The best order of 6 unequal screened charges in a linear harmonic trap

6 classical particles move on the x axis: 3 of kind A (charge q = 2, trap energy 0.5x²), 2 of kind B (charge q = 3, trap energy 0.5x²) and 1 of kind C (charge q = 9, trap energy 0.5x²). A pair at distance r adds qq′ exp(−r)/r. Find the order in the ground state, and enclose its energy E₀.

Bounds, including the cost of other orders, are rounded outwards (lower ones down, upper ones up), and the closest rival's energy down and its slack up. Percentages come from the printed bounds.

Clusters first. Write each trap energy as kx²/2. The k total 6, so Lagrange's identity bounds the trap energy below by Σ_pairs kk′r²/12, and each pair can be minimized alone.
pair | number | energy | best r | minimum
AA | 3 | (1/12)r² + 4 exp(−r)/r | 2.092 | 0.6007
AB | 6 | (1/12)r² + 6 exp(−r)/r | 2.289 | 0.7023
AC | 3 | (1/12)r² + 18 exp(−r)/r | 2.871 | 1.0420
BB | 1 | (1/12)r² + 9 exp(−r)/r | 2.496 | 0.8163
BC | 2 | (1/12)r² + 27 exp(−r)/r | 3.103 | 1.1932
So E₀ ≥ 12.34. The sum of a triple's three such pair energies has the minimum (certified as below) AAA 2.337 (×1), AAB 2.559 (×6), AAC 3.294 (×3), BAB 2.789 (×3), BAC 3.548 (×6), BBC 4.096 (×1). Each pair lies in 4 triples, and dividing the total by 4 gives E₀ ≥ 15.33. The 15 clusters of 4, divided by 6, give 17.83. The 6 clusters of 5, divided by 4, give 20.04.

In a fixed order each pair energy is convex in x′ − x, so it lies above its tangent at trial positions, a constant force qq′ e⁻ʳ(1 + r)/r². The particles then decouple. With G the net force on one from the others, minimizing kx²/2 − Gx gives E ≥ E_trial − Σ (kx − G)²/(2k) for that whole order. Take BBAAAC at −3, −1.59, −0.48, 0.44, 1.4, 3.23. For each later particle, a row gives the distance, the pair energy and the force on that particle.
B₁ | 1.41, 1.5584, 2.664 | 2.52, 0.1916, 0.268 | 3.44, 0.0559, 0.072 | 4.4, 0.0167, 0.021 | 6.23, 0.0085, 0.01
B₂ | 1.11, 1.7814, 3.386 | 2.03, 0.3882, 0.579 | 2.99, 0.1009, 0.135 | 4.82, 0.0452, 0.055
A₃ | 0.92, 1.7327, 3.616 | 1.88, 0.3247, 0.497 | 3.71, 0.1188, 0.151
A₄ | 0.96, 1.5954, 3.257 | 2.79, 0.3963, 0.538
A₅ | 1.83, 1.5778, 2.44
particle | G | kx | slack
B₁ | −3.035 | −3 | 0.00061
B₂ | −1.491 | −1.59 | 0.0049
A₃ | −0.61 | −0.48 | 0.0085
A₄ | 0.472 | 0.44 | 0.00051
A₅ | 1.47 | 1.4 | 0.0025
C₆ | 3.194 | 3.23 | 0.00065
The rows' pair energies sum to 1.8311 + 2.3157 + 2.1762 + 1.9917 + 1.5778, and the trap adds 12.1725. The minimum for BBAAAC is therefore in [22.047, 22.065].

trial for BBAAAC | lower | upper | gap/E₀
equal spacing 1.2 from −3, matched to the equilibrium | −35 | 25 | 272%
equilibrium rounded to 0.1 | 21.76 | 22.08 | 1.5%
equilibrium rounded to 0.01 | 22.047 | 22.065 | 0.082%
equilibrium rounded to 0.001 | 22.06388 | 22.06421 | 0.0015%
Measured from the final upper bound, the cluster bounds leave 44%, 31%, 19% and 9.2%.

The closest rival, BAAABC, taken at −2.87, −1.58, −0.62, 0.3, 1.4, 3.37, has the unbalanced forces 0.04, −0.069, −0.026, 0.091, −0.053, 0.018, so it can't go below its energy less its slack, 22.198 − 0.010 = 22.188. Certifying all 30 orders (up to reflection) at their equilibria, in interval arithmetic, took 0.06 s. The table has the lowest 14 and the highest two.
rank | order | spacings | E, at least
1 | BBAAAC | 1.42, 1.10, 0.93, 0.96, 1.82 | 22.06419
2 | BAAABC | 1.28, 0.96, 0.92, 1.10, 1.97 | 22.198
3 | BABAAC | 1.28, 1.09, 1.05, 0.96, 1.82 | 22.376
4 | BAABAC | 1.28, 0.96, 1.05, 1.09, 1.82 | 22.412
5 | ABAABC | 1.23, 1.10, 0.92, 1.09, 1.97 | 22.964
6 | ABBAAC | 1.22, 1.23, 1.05, 0.96, 1.82 | 23.18
7 | ABABAC | 1.23, 1.10, 1.05, 1.09, 1.82 | 23.19
8 | AABABC | 1.10, 1.08, 1.05, 1.09, 1.97 | 23.32
9 | AAABBC | 1.10, 0.96, 1.05, 1.23, 1.96 | 23.40
10 | AABBAC | 1.10, 1.08, 1.18, 1.08, 1.81 | 23.57
11 | BAAACB | 1.27, 0.95, 0.92, 1.55, 1.86 | 25.08
12 | ACAABB | 1.65, 1.56, 0.92, 1.09, 1.40 | 25.69
13 | ABAACB | 1.22, 1.09, 0.92, 1.55, 1.86 | 25.88
14 | ACABAB | 1.64, 1.56, 1.05, 1.07, 1.26 | 26.06
29 | AACBBA | 1.07, 1.49, 1.63, 1.20, 1.19 | 28.75
30 | AABCBA | 1.07, 1.05, 1.62, 1.66, 1.18 | 28.91
The first equilibrium's energy is at most 22.06420. So 22.06419 ≤ E₀ ≤ 22.06420, and the ground state is BBAAAC. Any inequivalent order costs at least 0.13 more, about 0.59% of E₀.